Free energy of a spin-1/2 Heisenberg cluster on an antiprism over a 5-gon

Quantum spins a, b, c, d, e, f, g, h, i, j of size 1/2 have H = ΣJ S·S′ = a·b + a·j + b·c + c·d + d·e + e·f + f·g + g·h + h·i + i·j − 2 (a·c + a·i + b·d + b·j + c·e + d·f + e·g + f·h + g·i + h·j). With ħ and Boltzmann's constant 1, bound F = −T ln Z at T = 1.

Bounds are rounded outwards (lower ones down, upper ones up), and the gaps between them come from the printed numbers.

There are 2¹⁰ = 1024 states. With X = S(S + 1) = 3/4, the means mₙ of Hⁿ over them are m₁ = 0, m₂ = ΣJ²XX′/3 = (10×(3/4)² + 10×4×(3/4)²)/3 = 75/8 and, with ten triangles, m₃ = (2/3)ΣΠ(JX) − ΣJ³XX′/6 = (2/3)(−10×27/32) − (−315/8)/6 = 15/16. Exact integer traces give the next ones as 240, 1455/32, 601845/64, 171255/256.

Adding angular momenta, b·(a + c) ≥ −1, −2 c·(a + e) ≥ −1, −2 i·(a + g) ≥ −1, j·(a + i) ≥ −1, −2 d·(b + f) ≥ −1, −2 j·(b + h) ≥ −1, d·(c + e) ≥ −1, f·(e + g) ≥ −1, −2 e·g ≥ −1/2, −2 f·h ≥ −1/2 and h·(g + i) ≥ −1, so H ≥ −10. Likewise b·(a + c) ≤ 1/2, −2 c·(a + e) ≤ 2, −2 i·(a + g) ≤ 2, j·(a + i) ≤ 1/2, −2 d·(b + f) ≤ 2, −2 j·(b + h) ≤ 2, d·(c + e) ≤ 1/2, f·(e + g) ≤ 1/2, −2 e·g ≤ 3/2, −2 f·h ≤ 3/2 and h·(g + i) ≤ 1/2, so H ≤ 27/2.

Z/1024 is the mean over the spectrum of φ(x) = exp(−x), whose derivatives alternate in sign. A Gauss, Radau or Lobatto rule replaces the spectrum by a few weighted nodes with the same first K moments. It fixes none, one or both of those two ends as nodes, and the others are the roots of an orthogonal polynomial. By Hermite's remainder it overestimates Z if it has a node at −10, and otherwise underestimates it.
K = 2: Radau gives (3/35) φ(−10) + (32/35) φ(15/16) ≈ 1888 + 0.4, so F ≥ −14.475.
   Radau gives (486/511) φ(−25/36) + (25/511) φ(27/2) ≈ 1.905 + 7×10⁻⁸, so F ≤ −7.575.
K = 3: Lobatto gives 0.053122 φ(−10) + 0.9249 φ(17/67) + 0.02197 φ(27/2) ≈ 1170.1 + 0.7 + 3×10⁻⁸, so F ≥ −13.997.
   Gauss, from the roots of 40x² − 4x − 375, gives 0.5082 φ((1 − 11√31)/20) + 0.4918 φ((1 + 11√31)/20) ≈ 10.33 + 0.02, so F ≤ −9.268.
K = 4: Radau, from the roots of 2932x² − 5482x − 22623, gives 0.01495 φ(−10) + 0.6241 φ(−1.996) + 0.3609 φ(3.866) ≈ 329.3 + 4.6 + 0.008, so F ≥ −12.743.
   Radau, from the roots of 9148x² + 10760x − 77655, gives 0.40981 φ(−3.5604) + 0.5855 φ(2.384) + 0.004673 φ(27/2) ≈ 14.42 + 0.05 + 6×10⁻⁹, so F ≤ −9.603.
K = 5: Lobatto, from the roots of 11012x² − 7120x − 88385, gives 0.010086 φ(−10) + 0.53728 φ(−2.5282) + 0.45048 φ(3.1747) + 0.0021505 φ(27/2) ≈ 222.2 + 6.7 + 0.02 + 3×10⁻⁹, so F ≥ −12.365.
   Gauss, from the roots of 25944x³ − 2164x² − 663950x − 4035, gives 0.18440 φ(−5.0142) + 0.6337 φ(−0.006077) + 0.1819 φ(5.104) ≈ 27.76 + 0.64 + 0.001, so F ≤ −10.277.
K = 6: Radau, from the roots of x³ − 2.69262x² − 20.7132x + 19.9769, gives 0.0041539 φ(−10) + 0.2980 φ(−3.911) + 0.57693 φ(0.8949) + 0.12095 φ(5.708) ≈ 91.5 + 14.9 + 0.2 + 0.0004, so F ≥ −11.601.
   Radau, from the roots of x³ + 1.6675x² − 23.532x − 15.018, gives 0.13655 φ(−5.4685) + 0.6102 φ(−0.6210) + 0.2526 φ(4.422) + 0.0006382 φ(27/2) ≈ 32.38 + 1.14 + 0.003 + 9×10⁻¹⁰, so F ≤ −10.443.

Twenty traces took 0.7 s. Gaps are relative to −T ln 1024 − F, which is 3.98 at the last row's midpoint, and some odd K are skipped.
K | F ≥ | F ≤ | gap
6 | −11.601 | −10.443 | 29%
7 | −11.400 | −10.730 | 17%
8 | −11.081 | −10.791 | 7.3%
9 | −11.017 | −10.876 | 3.5%
10 | −10.933 | −10.888 | 1.1%
12 | −10.9094 | −10.9049 | 0.11%
14 | −10.90702 | −10.90670 | 0.0080%
16 | −10.906859 | −10.906840 | 0.00048%
18 | −10.9068494 | −10.9068483 | 2.8×10⁻⁵%
For the lower bound at K = 6, the bond-by-bond floor −25/2 gives −12.598, and the floor −8.96 from a certified diagonalization gives −11.288.

The susceptibility has χT = tr M²e^(−H/T)/Z, with M = ΣSᶻ. The same rules bound that trace, on the spectrum weighted by M², and it is divided by the opposite bound on Z. The mean of M² over all states is ΣX/3 = 5/2, that of M²H is (2/9)ΣJXX′ = −5/4, and higher powers of H give 295/16, −20, 11635/32, −15965/32. With K = 12:
T | F ≥ | F ≤ | χT ≥ | χT ≤
4 | −28.875 | −28.874 | 2.632 | 2.633
2 | −16.076 | −16.075 | 2.398 | 2.399
1 | −10.910 | −10.904 | 1.48 | 1.50
1/2 | −9.58 | −9.36 | 0.39 | 1.06
1/4 | −9.69 | −8.82 | 0.004 | 21.59